Cutting planes from counting electrons and coupling spins: 6 electrons in 6 orbitals of dichlorocarbene with its Cl1–C–Cl3 angle at 155°

Dichlorocarbene (CCl₂, SMILES Cl[C]Cl, with its heavy atoms numbered from the left), with its Cl1–C–Cl3 angle set to 155°. Bond lengths in Å: Cl1–C, C–Cl3 1.67. We keep 6 electrons in 6 delocalized RHF/6-31G orbitals, named by their main parts, and freeze the other 34. Filled in the mean field: 1 = σ(Cl1–C) + σ(C–Cl3) + sp(C), 2 = σ(Cl1–C) − σ(C–Cl3), 3 = sp(C). Empty: 4 = p(C), 5 = σ*(Cl1–C) − σ*(C–Cl3), 6 = σ*(Cl1–C) + σ*(C–Cl3).

H = Σ h_pq E_pq + ½ Σ (pq|rs)(E_pq E_rs − δ_qr E_ps), where E_pq = a_p†a_q + b_p†b_q, and a and b annihilate up and down electrons. Our bounds are for this finite model, defined by these rounded integrals, with h_pq = h_qp, (pq|rs) = (qp|rs) = (rs|pq) and all others zero. All energies are in millihartree.
h11 = −3248, h22 = −2966, h33 = −2714, h44 = −2640, h55 = −2216, h66 = −2236, h13 = −70, h15 = 384, h26 = 463, h35 = −122
(11|11) = 514, (11|22) = 477, (11|33) = 474, (11|44) = 489, (11|55) = 453, (11|66) = 488, (22|22) = 479, (22|33) = 428, (22|44) = 432, (22|55) = 425, (22|66) = 472, (33|33) = 609, (33|44) = 505, (33|55) = 392, (33|66) = 485, (44|44) = 549, (44|55) = 425, (44|66) = 482, (55|55) = 437, (55|66) = 434, (66|66) = 523
(12|12) = 143, (13|13) = 67, (14|14) = 66, (15|15) = 92, (16|16) = 49, (23|23) = 21, (24|24) = 12, (25|25) = 68, (26|26) = 100, (34|34) = 38, (35|35) = 26, (36|36) = 37, (45|45) = 42, (46|46) = 22, (56|56) = 85
(11|13) = −12, (11|15) = −89, (11|26) = −90, (11|35) = 34, (22|13) = −6, (22|15) = −34, (22|26) = −56, (22|35) = 10, (33|13) = 78, (33|15) = −92, (33|26) = −127, (33|35) = 25, (44|13) = 31, (44|15) = −110, (44|26) = −115, (44|35) = 26, (55|13) = −35, (55|15) = −64, (55|26) = −44, (55|35) = 31, (66|13) = 21, (66|15) = −72, (66|26) = −105, (66|35) = 17
(12|16) = −14, (12|23) = −15, (12|25) = 61, (12|36) = −46, (12|56) = 99, (13|15) = 6, (13|26) = −30, (13|35) = −18, (14|34) = 27, (14|45) = −48, (15|26) = 76, (15|35) = −40, (16|23) = −16, (16|25) = 36, (16|36) = 9, (23|25) = −16, (23|36) = −12, (23|56) = −17, (24|46) = −13, (25|36) = −23, (25|56) = 53, (26|35) = −23, (34|45) = −13, (36|56) = −30

How far can a lower bound on the energy E of the lowest singlet be raised by linear inequalities that can be derived by hand, with no new matrix conditions? The variational 2-RDM (two-electron reduced density matrix) lower bound, or bootstrap, is a semidefinite program. Its unknowns are the one- and two-body moments (expectation values), and it minimizes ⟨H⟩ under conditions that the true state meets. The moments that it finds, the minimizer, need not be those of any state. They can be taken real, and averaged over spin rotations and the changes of orbitals' signs that leave H unchanged. We start with the sum rules ⟨N⟩ = 6, ⟨E_pq N⟩ = 6⟨E_pq⟩ and ⟨S²⟩ = 0, and with ⟨O†O⟩ ≥ 0 for every O that removes two electrons (the P condition), adds two (Q) or moves one (G). At each step we try several further conditions, and keep the cheapest that gains at least half as much as the best.

For orbital 1, say, n1 = E11, m1 = 2 − n1, S1 is its spin, and z1, s1 and d1 project on zero, single and double occupation. A configuration lists the number of electrons in each orbital. The upper bound comes from a truncated configuration-interaction (CI) trial state, here CISD (up to two electrons moved from 222000), at −11240.536. Its main configurations, with their weights rounded down, are 222000 95.5%, 220200 1.8%, 112011 0.49%, 121020 0.36%, 221010 0.23%, 022020 0.23%. We build several such states with the help of full CI, which is affordable here, and pick one with a small error. Full CI also guides the search, by showing how much is left to gain. Numbers are computed in floating point unless they are called proved. Proved bounds are rounded outwards. Unproved energies and gains can be off by 1 in their last digit, as we round them so that they add up. Working uses the printed numbers, an expectation value given without working uses the unrounded moments, and a 0 may be a small number rounded.

Step 1. P, Q and G give −11250.954, which leaves a gap of 10.418. We show a few of the moments, rounded, in units of 10⁻⁴. We mostly pick ones that differ a lot from the trial state's, or that a test below depends on.
moment | meaning | trial state | minimizer
d6 | orbital 6 doubly occupied | 37 | 76
m3 | holes in sp(C) | 521 | 872
n4 | electrons in p(C) | 438 | 758
m1n4 | holes in orbital 1 times electrons in p(C) | 85 | 380
m1n5 | holes in orbital 1 times electrons in orbital 5 | 217 | 426
S1·S6 | spin correlation of orbital 1 and orbital 6 | 12 | 31
E51E62 | electrons from orbital 1 to orbital 5 and from orbital 2 to orbital 6 | −1099 | −1521
Against the trial state, the minimizer changes the terms of H that move no electrons by +14.18. Among the others, it saves most on moving two electrons from orbitals 1 and 2 to orbitals 5 and 6 (−5.93), then a pair from orbital 1 to p(C) (−5.77), then a pair from orbital 2 to orbital 6 (−2.70).
With K = n4 + n5 + n6 electrons excited, ⟨K(K − 1)⟩/⟨K⟩ would be 1 for double excitations alone. It is 0.97 in the trial state and 1.72 in the minimizer, whose excitations come in larger bunches.

To find the numbered tests, we scan thousands of simple inequalities at the minimizer, and pick a few that it breaks, favouring short ones with a large estimated gain.

(1) W = S5·S6 − 2 S1·S6 vanishes unless orbital 6 has an unpaired electron. If only orbital 5 has one too, W ≥ −¾, and if only 1 has, W ≥ −½. If both have, W is −¼ in the quartet and ¼ ± ½√7 in the doublets. So, rounding down, W ≥ −(9/8) s6.
⟨(9/8) s6 + S5·S6 − 2 S1·S6⟩ = (9/8)(54) + (−41) − 2(31) ≈ −42, which is impossible. The trial state gives 11.5. Mixing in 42/53.5 ≈ 79% of the trial state would repair it, so alone it can close at most that much of the gap.

(2) The spin of orbital 1 can couple to orbital 6 only while that holds one electron, and S1·S6 is −¾ in a singlet and ¼ in a triplet. So S1·S6 ≤ ¼ s6.
⟨¼ s6 − S1·S6⟩ = ¼(54) − 31 = −17.5, which is impossible. The trial state gives 6.1. So alone it can close at most 17.5/23.6 ≈ 74% of the gap.

(3) An odd number of electrons in orbitals 1, 4 and 5 leaves a net spin. With Y = m1 − n4 − n5 + 1 and T = S1 + S4 − S5 − 2 S6, Y + 2Tz is odd, so its square is at least 1, and averaging over rotations gives 3Y² + 4T² ≥ 3.
⟨Y²⟩ = ⟨1 + 3 m1 − n4 − n5 + 2 z1 + 2 d4 + 2 d5 − 2 m1n4 − 2 m1n5 + 2 n4n5⟩ = 10000 + 3(269) − 758 − 391 + 2(109) + 2(358) + 2(147) − 2(380) − 2(426) + 2(124) = 9522
⟨T²⟩ = ⟨¾ s1 + ¾ s4 + ¾ s5 + 3 s6 + 2 S1·S4 − 2 S1·S5 − 4 S1·S6 − 2 S4·S5 − 4 S4·S6 + 4 S5·S6⟩ = ¾(51) + ¾(43) + ¾(97) + 3(54) + 2(6) − 2(−22) − 4(31) − 2(−5) − 4(5) + 4(−41) ≈ 63
⟨3Y² + 4T² − 3⟩ = 3(9522) + 4(63) − 30000 = −1182, which is impossible. The trial state gives 509. So alone it can close at most 1182/1691 ≈ 70% of the gap.

A condition's cost is its number of Lagrange multipliers: one for an equation or inequality, and r(r + 1)/2 for each spin block with r rows, which makes 2034 for P, Q and G. Its gain is the rise in the bound when we add it and solve again.
condition | cost | gain
(1) alone | 1 | 0.434
(2) alone | 1 | 0.393
(3) alone | 1 | 0.378
(2) for every choice of orbitals | 30 | 0.438
(1) for every choice of orbitals | 120 | 0.540
We keep (1) alone, and the gap falls to 9.984.

Step 2.
moment | meaning | trial state | minimizer
d4 | p(C) doubly occupied | 219 | 350
m3 | holes in sp(C) | 521 | 844
n4 | electrons in p(C) | 438 | 742
m1n4 | holes in orbital 1 times electrons in p(C) | 85 | 398
E41² | a pair from orbital 1 to p(C) | −699 | −1594
⟨K(K − 1)⟩/⟨K⟩ is 1.80, against 0.97 in the trial state.

(4) W = S3·S4 − S1·S4 vanishes unless p(C) has an unpaired electron. If only orbital 3 has one too, W ≥ −¾, and if only 1 has, W ≥ −¼. If both have, W is 0 in the quartet and ±½√3 in the doublets. So, rounding down, W ≥ −⅞ s4.
⟨⅞ s4 + S3·S4 − S1·S4⟩ = ⅞(41) + (−50) − 11 ≈ −25.1, which is impossible. The trial state gives 0.

(5) An odd number of electrons in orbitals 1, 4 and 5 leaves a net spin. With Y = m1 − n4 − n5 + 1 and T = S1 − S4 + S5, Y + 2Tz is odd, so 3Y² + 4T² ≥ 3.
⟨Y²⟩ = ⟨1 + 3 m1 − n4 − n5 + 2 z1 + 2 d4 + 2 d5 − 2 m1n4 − 2 m1n5 + 2 n4n5⟩ = 10000 + 3(266) − 742 − 375 + 2(112) + 2(350) + 2(147) − 2(398) − 2(424) + 2(155) = 9565
⟨T²⟩ = ⟨¾ s1 + ¾ s4 + ¾ s5 − 2 S1·S4 + 2 S1·S5 − 2 S4·S5⟩ = ¾(42) + ¾(41) + ¾(82) − 2(11) + 2(−18) − 2(−8) ≈ 82
⟨3Y² + 4T² − 3⟩ = 3(9565) + 4(82) − 30000 = −977, which is impossible. The trial state gives 253. So alone it can close at most 977/1230 ≈ 79% of the gap.

(6) The spin of p(C) can't pair fully with sp(C) and orbital 5 at once. They have spin j ≤ 1, and its product with a spin ½ is at least −(j + 1)/2. So S4·(S3 + S5) ≥ −s4.
⟨s4 + S3·S4 + S4·S5⟩ = 41 + (−50) + (−8) = −17, which is impossible. The trial state gives 0.

condition | cost | gain
(4) alone | 1 | 0.078
(5) alone | 1 | 0.272
(6) alone | 1 | 0.048
(2) alone | 1 | 0.012
(2) for every choice of orbitals | 30 | 0.075
(5) for every choice of orbitals | 60 | 0.345
(6) for every choice of orbitals | 60 | 0.060
(4) for every choice of orbitals | 120 | 0.118
The last addition has cut the gain of (2) from 0.393 to 0.012. We keep (5) alone, and the gap falls to 9.712.

Step 3.
moment | meaning | trial state | minimizer
d4 | p(C) doubly occupied | 219 | 344
m3 | holes in sp(C) | 521 | 831
n4 | electrons in p(C) | 438 | 729
m3n4 | holes in sp(C) times electrons in p(C) | 792 | 1356
E51E62 | electrons from orbital 1 to orbital 5 and from orbital 2 to orbital 6 | −1099 | −1495
⟨K(K − 1)⟩/⟨K⟩ is 1.98, against 0.97 in the trial state.

(7) W = 3 S3·S4 + 2 S4·S5 vanishes unless p(C) has an unpaired electron. If only orbital 3 has one too, W ≥ −9/4, and if only 5 has, W ≥ −3/2. If both have, W is 5/4 in the quartet and −5/4 ± ½√7 in the doublets. So, rounding down, W ≥ −(21/8) s4.
⟨(21/8) s4 + 3 S3·S4 + 2 S4·S5⟩ = (21/8)(41) + 3(−34) + 2(−21) ≈ −36, which is impossible. The trial state gives 0.

(8) An odd number of electrons in orbital 1, sp(C) and p(C) leaves a net spin. With Y = m1 + m3 − n4 − 1 and T = S1 + S3 + S4, Y + 2Tz is odd, so 3Y² + 4T² ≥ 3.
⟨Y²⟩ = ⟨1 − m1 − m3 + 3 n4 + 2 z1 + 2 z3 + 2 d4 + 2 m1m3 − 2 m1n4 − 2 m3n4⟩ = 10000 − 266 − 831 + 3(729) + 2(108) + 2(347) + 2(344) + 2(257) − 2(369) − 2(1356) = 9752
⟨T²⟩ = ⟨¾ s1 + ¾ s3 + ¾ s4 + 2 S1·S3 + 2 S1·S4 + 2 S3·S4⟩ = ¾(50) + ¾(137) + ¾(41) + 2(−33) + 2(9) + 2(−34) = 55
⟨3Y² + 4T² − 3⟩ = 3(9752) + 4(55) − 30000 = −524, which is impossible. The trial state gives 0.4.

condition | cost | gain
(7) alone | 1 | 0.030
(8) alone | 1 | 0.396
(4) alone | 1 | 0.011
(8) for every choice of orbitals | 20 | 0.407
(7) for every choice of orbitals | 120 | 0.031
(4) for every choice of orbitals | 120 | 0.019
We keep (8) alone, and the gap falls to 9.316.

One more scan finds no promising inequality that differs much from the earlier tests, so we stop.

Erdahl's T1 condition is ⟨O†O + OO†⟩ ≥ 0 for any sum O of products of three annihilators. The three-body terms cancel. T2 is like T1, but for products of a creator followed by two annihilators. T2′ extends T2 by letting each of its two squares add its own single annihilators, on any of the same orbitals, to O.
These three additions cost 3, and close 11% of the gap. Leaving out each addition in turn would lose 0.363, 0.234 and 0.396. For comparison, P, Q and G would leave 4.326 with all of T1 at a cost of 2695, or 1.490 with all of T2′ at a cost of 30201. On top of all of T2′, our inequalities would add next to nothing.

For the conditions that we kept, the Lagrange multipliers write H as a constant plus terms with nonnegative expectation values (a sum-of-squares certificate, too long to print). Rounding them and the trial state, checking in exact arithmetic and rounding the result outwards proves −11249.852 ≤ E ≤ −11240.535.
Evaluating the certificate in the trial state shows where the remaining gap is, rounded so as to add up: 1.001 in P, 2.078 in Q, 5.970 in G, 0.127 in (1), 0.139 in (5) and 0.001 in (8). Full CI gives −11241.956, so 1.420 of the gap is the trial state's own error.